Zero-point energy of ¹⁹⁷Au¹⁶O⁺ from local energies

The ³Π state of ¹⁹⁷Au¹⁶O⁺, not rotating and with electron spin ignored, is modelled in cm⁻¹ on the whole line by

H = −13.17 d²/dx² + V, V = 4743y² + 1420y³ + 370y⁴, y = 1 − e⁻ˣ < 1.

Here x = 3.4(r − 1.921) for a bond length r in Å, and the reduced mass 14.794 u gives the kinetic coefficient K = 13.17. V was fitted to B3LYP/def2-TZVPP energies from 1.73 to 2.33 Å (rms error 1 cm⁻¹ about its unrounded minimum) and made to keep a single well outside that range; the rounded numbers define H.

Enclose the lowest eigenvalue E₀, and test the spectroscopic formulas for ¹⁹⁷Au¹⁶O⁺ against it. All claims are about this model, not about experiment.

Bounds, including any figure marked "at least", are rounded outwards (lower ones down, upper ones up). Slacks and percentages come from the printed numbers.

Expanding, V = 4743(x² − 0.7006x³ + 0.2123x⁴ + …). Perturbation theory then gives levels Y₀₀ + ωₑ(v + ½) − ωₑxₑ(v + ½)², with ωₑ = 2√(13.17·4743) = 499.8612, ωₑxₑ = 7.9279 and Dunham's constant Y₀₀ = −0.3658.

A Morse curve D(y − η)² has levels (2v + 1)√(KD)(1 − η) − K(v + ½)². With D = 3428 and η = −0.0133, V minus that curve is about −0.6064 − 91.18y + 1315y² + 1420y³ + 370y⁴, which is at least −2.14 (lowest at y = 0.033). So

E₀ ≥ √(13.17·3428)·1.0133 − 13.17/4 − 2.14 ≥ 209.8.

For A = d/dx + W(y), H = K A†A + U with U = V − KW² + K(1 − y)dW/dy, so E₀ ≥ min U. A linear W repeats the Morse comparison. A term wy² in W would cancel the 1420y³ at w ≈ 2.85, and keeps U bounded below for |w| < √(370/13.17) = 5.30. Take

W = −0.3499 + 18.91y + 2.82y²,
U ≈ 247.432 − 0.4844y − 14.72y² + 15.39y³ + 265.3y⁴.

U has minima 247.231 at y = −0.182 and 247.214 at y = 0.155, so E₀ ≥ 247.21. That removes 99% of the Morse bound's slack. It is still 0.39 under the best upper bound below, 247.601637. In an uncertified grid solution the discarded K⟨A†A⟩ accounts for 0.0020 cm⁻¹, and the rest is the mean of U above the bound.

From above, take φ = exp(−18.62x − 18.9e⁻ˣ). Integrating by parts, 37.8⟨yⁿ⁺¹⟩ = (0.56 − n)⟨yⁿ⟩ + n⟨yⁿ⁻¹⟩, so ⟨y⟩ = 0.01481, ⟨y²⟩ = 0.0262826, ⟨y³⟩ = −0.000217 and ⟨y⁴⟩ = 0.00210. The kinetic energy is 13.17·18.62/2, and

E₀ ≤ ⟨H⟩ ≈ 122.613 + 124.658 − 0.309 + 0.777, at most 247.74.

The local energy Hφ/φ ≈ 247.88 − 109.5y + 38.54y² + 1420y³ + 370y⁴ has variance σ² = 208.35. Also V ≥ 3520(y + 0.04)² − 21, which puts E₁ above 621.1. Temple's inequality, E₀ ≥ ⟨H⟩ − σ²/(E₁ − ⟨H⟩), then lowers ⟨H⟩ by 208.35/(621.1 − 247.74) ≈ 0.558, to E₀ ≥ 247.18.

Now multiply φ by a polynomial F(y). Any positive ψ gives Barta's bound E₀ ≥ min Hψ/ψ, which is the factorization with W = −ψ′/ψ; a linear program chooses F for it. Temple's bound uses the F of lowest energy (Ritz's). Each slack is the distance below 247.601637, relative to the anharmonic shift |E₀ − ωₑ/2| = 2.33.

degree ≤ | Barta | slack | Temple | slack | Ritz (upper) | time
0 | −7588.0 | 336000% | 247.18 | 18% | 247.74 | 200 ms
2 | −1953.8 | 94500% | 247.22 | 16% | 247.74 | 400 ms
4 | 209.8 | 1620% | 247.5934 | 0.35% | 247.6030 | 500 ms
6 | 247.17 | 19% | 247.601597 | 0.0017% | 247.601643 | 600 ms
8 | 247.566 | 1.5% | 247.601625 | 0.00052% | 247.601637 | 1.1 s

Barta's certificate for degree ≤ 6 is F = 1 + 0.07237y + 0.0381y² − 0.932y³ − 0.825y⁴ − 0.18y⁵ + 0.83y⁶. Its local energy dips to 2630 at y = −2.476, 247.206 at y = −0.403, 247.179 at y = −0.078 and 247.182 at y = 0.190, while φ has an rms width of 0.16 in y. Sturm's theorem shows that neither F nor (H − 247.17)(Fφ)/φ has a root with y ≤ 1.

Barta's bound passes Temple's for φ alone at degree 8. For ¹⁹⁷Au¹⁶O⁺ the best enclosure is 247.601625 ≤ E₀ ≤ 247.601637 cm⁻¹. Hence ωₑ/2 = 249.93 is too high by at least 2.3, ωₑ/2 − ωₑxₑ/4 = 247.949 is too high by at least 0.34 and ωₑ/2 − ωₑxₑ/4 + Y₀₀ = 247.5828 is too low by at least 0.018.

Gaps and ratios use the printed bounds unless stated. Intermediate decimals and uncertified values are each rounded from full precision. The final lower bound is the table's at degree 8, and the worked certificates are lower rungs.